Four estimates tested against bounds for the four-state quantum Potts model on an open chain of four sites

The bonds ⟨ij⟩ are 1–2, 2–3, 3–4. Each site has one of four colours. A bond with equal colours has energy J, and each change of one site's colour has amplitude −h. On which side of the lowest eigenvalue E₀ do the usual estimates from three moments of a state φ fall?
  (a) J = −4; h = 1; φ is spread over all configurations
  (b) J = −2; h = 3; φ is built from a configuration of lowest energy

Bounds are rounded outwards (lower ones down, upper ones up), while estimates and Ritz values are rounded to the nearest. Percentages come from the rounded numbers as printed.

(a) No off-diagonal element is positive, so by Perron–Frobenius some ground state is nonnegative and has every symmetry. Up to the site permutation (1 4)(2 3), and renaming the colours, the amplitudes (with their weights) are ψ₁ on AAAA (4), ψ₂ on AAAB (24), ψ₃ on AABA (24), ψ₄ on AABB (12), ψ₅ on AABC (48), ψ₆ on ABAB (12), ψ₇ on ABAC (48), ψ₈ on ABBA (12), ψ₉ on ABBC (24), ψ₁₀ on ABCA (24), ψ₁₁ on ABCD (24). The weight w counts the configurations that share an amplitude. H is symmetric for the squared norm Σ wψ², and ⟨H⟩ = Σ wψ(Hψ)/Σ wψ². On the amplitudes, H acts as
  (Hψ)₁ = −12ψ₁ − 6ψ₂ − 6ψ₃
  (Hψ)₂ = −ψ₁ − 10ψ₂ − ψ₄ − 2ψ₅ − ψ₆ − 2ψ₇ − ψ₈ − 2ψ₉
  (Hψ)₃ = −ψ₁ − 6ψ₃ − ψ₄ − 2ψ₅ − ψ₆ − 2ψ₇ − ψ₈ − 2ψ₁₀
  (Hψ)₄ = −2ψ₂ − 2ψ₃ − 8ψ₄ − 8ψ₅
  (Hψ)₅ = −ψ₂ − ψ₃ − 2ψ₄ − 6ψ₅ − 2ψ₇ − ψ₉ − ψ₁₀ − 2ψ₁₁
  (Hψ)₆ = −2ψ₂ − 2ψ₃ − 8ψ₇
  (Hψ)₇ = −ψ₂ − ψ₃ − 2ψ₅ − 2ψ₆ − 2ψ₇ − ψ₉ − ψ₁₀ − 2ψ₁₁
  (Hψ)₈ = −2ψ₂ − 2ψ₃ − 4ψ₈ − 4ψ₉ − 4ψ₁₀
  (Hψ)₉ = −2ψ₂ − 2ψ₅ − 2ψ₇ − 2ψ₈ − 6ψ₉ − 2ψ₁₁
  (Hψ)₁₀ = −2ψ₃ − 2ψ₅ − 2ψ₇ − 2ψ₈ − 2ψ₁₀ − 2ψ₁₁
  (Hψ)₁₁ = −4ψ₅ − 4ψ₇ − 2ψ₉ − 2ψ₁₀

φ = (1, 1, 1, 1, 1, 1, 1, 1, 1, 1, 1) has Hφ = (−24, −20, −16, −20, −16, −12, −12, −16, −16, −12, −12) and H²φ = (504, 360, 248, 360, 248, 168, 168, 248, 248, 168, 168). Its means of H, H² and H³ are −3840/256, 59904/256, −953856/256, so its energy is η = −15, with variance σ² = 9 and third central moment κ = 54. In the span of φ and Hφ, the Ritz values are η + y ± √(y² + σ²) with y = κ/(2σ²), here −12 ± √(9 + 9) ≈ −16.243, −7.757, and φ's squared overlap with the lower state is p = [1 + y/√(y² + σ²)]/2 ≈ 0.854.

For any positive ψ, the lowest level is a weighted average of the entry-by-entry ratios Hψ/ψ, as the overlap of ψ with that nonnegative ground state shows. So the least ratio is a lower bound (Barta), while ⟨H⟩ is an upper bound. ψ = (56, 27, 16, 23, 14, 10, 9, 15, 14, 9, 9) gives Hψ = (−930, −448, −264, −382, −232, −158, −150, −238, −232, −144, −138), with ratios of about −16.61, −16.59, −16.5, −16.61, −16.57, −15.8, −16.67, −15.87, −16.57, −16, −15.33. The least gives E₀ ≥ −50/3 ≥ −16.6667, and ⟨H⟩ = (−208320 − 290304 − 101376 − 105432 − 155904 − 18960 − 64800 − 42840 − 77952 − 31104 − 29808)/(12544 + 17496 + 6144 + 6348 + 9408 + 1200 + 3888 + 2700 + 4704 + 1944 + 1944) ≤ −16.4929.

Hence −16.6667 ≤ E₀ ≤ −16.4929, a gap of 3.9% of the trial energy's depth below the best unsymmetrized configuration (at −12). Numerically (uncertified) E₀ ≈ −16.4997, so the lower bound has 96% of the slack.

Set against that enclosure, the estimates from φ (with the Ritz values and p unrounded) are
  Weinstein, η − σ: −18.000, below E₀
  Temple, η − σ²/(β − η) with the upper Ritz value for β: −16.243, above E₀
  Davidson, which multiplies the lower Ritz value's gain on η by 2 − p: −16.425, above E₀
  connected moments, η − σ⁴/κ: −16.500, undecided
Temple's formula has returned the lower Ritz value, an upper bound: it needs a β that is at most the second level.

(b) Now
  (Hψ)₁ = −6ψ₁ − 18ψ₂ − 18ψ₃
  (Hψ)₂ = −3ψ₁ − 10ψ₂ − 3ψ₄ − 6ψ₅ − 3ψ₆ − 6ψ₇ − 3ψ₈ − 6ψ₉
  (Hψ)₃ = −3ψ₁ − 8ψ₃ − 3ψ₄ − 6ψ₅ − 3ψ₆ − 6ψ₇ − 3ψ₈ − 6ψ₁₀
  (Hψ)₄ = −6ψ₂ − 6ψ₃ − 4ψ₄ − 24ψ₅
  (Hψ)₅ = −3ψ₂ − 3ψ₃ − 6ψ₄ − 8ψ₅ − 6ψ₇ − 3ψ₉ − 3ψ₁₀ − 6ψ₁₁
  (Hψ)₆ = −6ψ₂ − 6ψ₃ − 24ψ₇
  (Hψ)₇ = −3ψ₂ − 3ψ₃ − 6ψ₅ − 6ψ₆ − 6ψ₇ − 3ψ₉ − 3ψ₁₀ − 6ψ₁₁
  (Hψ)₈ = −6ψ₂ − 6ψ₃ − 2ψ₈ − 12ψ₉ − 12ψ₁₀
  (Hψ)₉ = −6ψ₂ − 6ψ₅ − 6ψ₇ − 6ψ₈ − 8ψ₉ − 6ψ₁₁
  (Hψ)₁₀ = −6ψ₃ − 6ψ₅ − 6ψ₇ − 6ψ₈ − 6ψ₁₀ − 6ψ₁₁
  (Hψ)₁₁ = −12ψ₅ − 12ψ₇ − 6ψ₉ − 6ψ₁₀

φ = (1, 0, 0, 0, 0, 0, 0, 0, 0, 0, 0) has Hφ = (−6, −3, −3, 0, 0, 0, 0, 0, 0, 0, 0) and H²φ = (144, 48, 42, 36, 18, 36, 18, 36, 18, 18, 0). Its means of H, H² and H³ are −24/4, 576/4, −9936/4, so η = −6, with σ² = 108 and κ = −324. The Ritz values are −15/2 ± √(9/4 + 108) ≈ −18.000, 3.000, and p ≈ 0.429.

ψ = (60, 55, 50, 55, 50, 46, 46, 50, 50, 46, 46) gives Hψ = (−2250, −2059, −1885, −2050, −1885, −1734, −1731, −1882, −1882, −1728, −1728), with ratios of about −37.5, −37.44, −37.7, −37.27, −37.7, −37.70, −37.63, −37.64, −37.64, −37.57, −37.57. The least gives E₀ ≥ −377/10 = −37.7, and ⟨H⟩ = (−540000 − 2717880 − 2262000 − 1353000 − 4524000 − 957168 − 3822048 − 1129200 − 2258400 − 1907712 − 1907712)/(14400 + 72600 + 60000 + 36300 + 120000 + 25392 + 101568 + 30000 + 60000 + 50784 + 50784) ≤ −37.5974.

Hence −37.7 ≤ E₀ ≤ −37.5974, a gap of 0.32% of the trial energy's depth below the best unsymmetrized configuration (at −6). Numerically E₀ ≈ −37.5978, so the lower bound has over 99% of the slack.

Set against that enclosure, the estimates from φ (with the Ritz values and p unrounded) are
  Weinstein: −16.392, above E₀
  Temple: −18.000, above E₀
  Davidson: −24.857, above E₀
  connected moments: 30.000, above E₀
Weinstein's interval η ± σ always holds some level, but here not the lowest.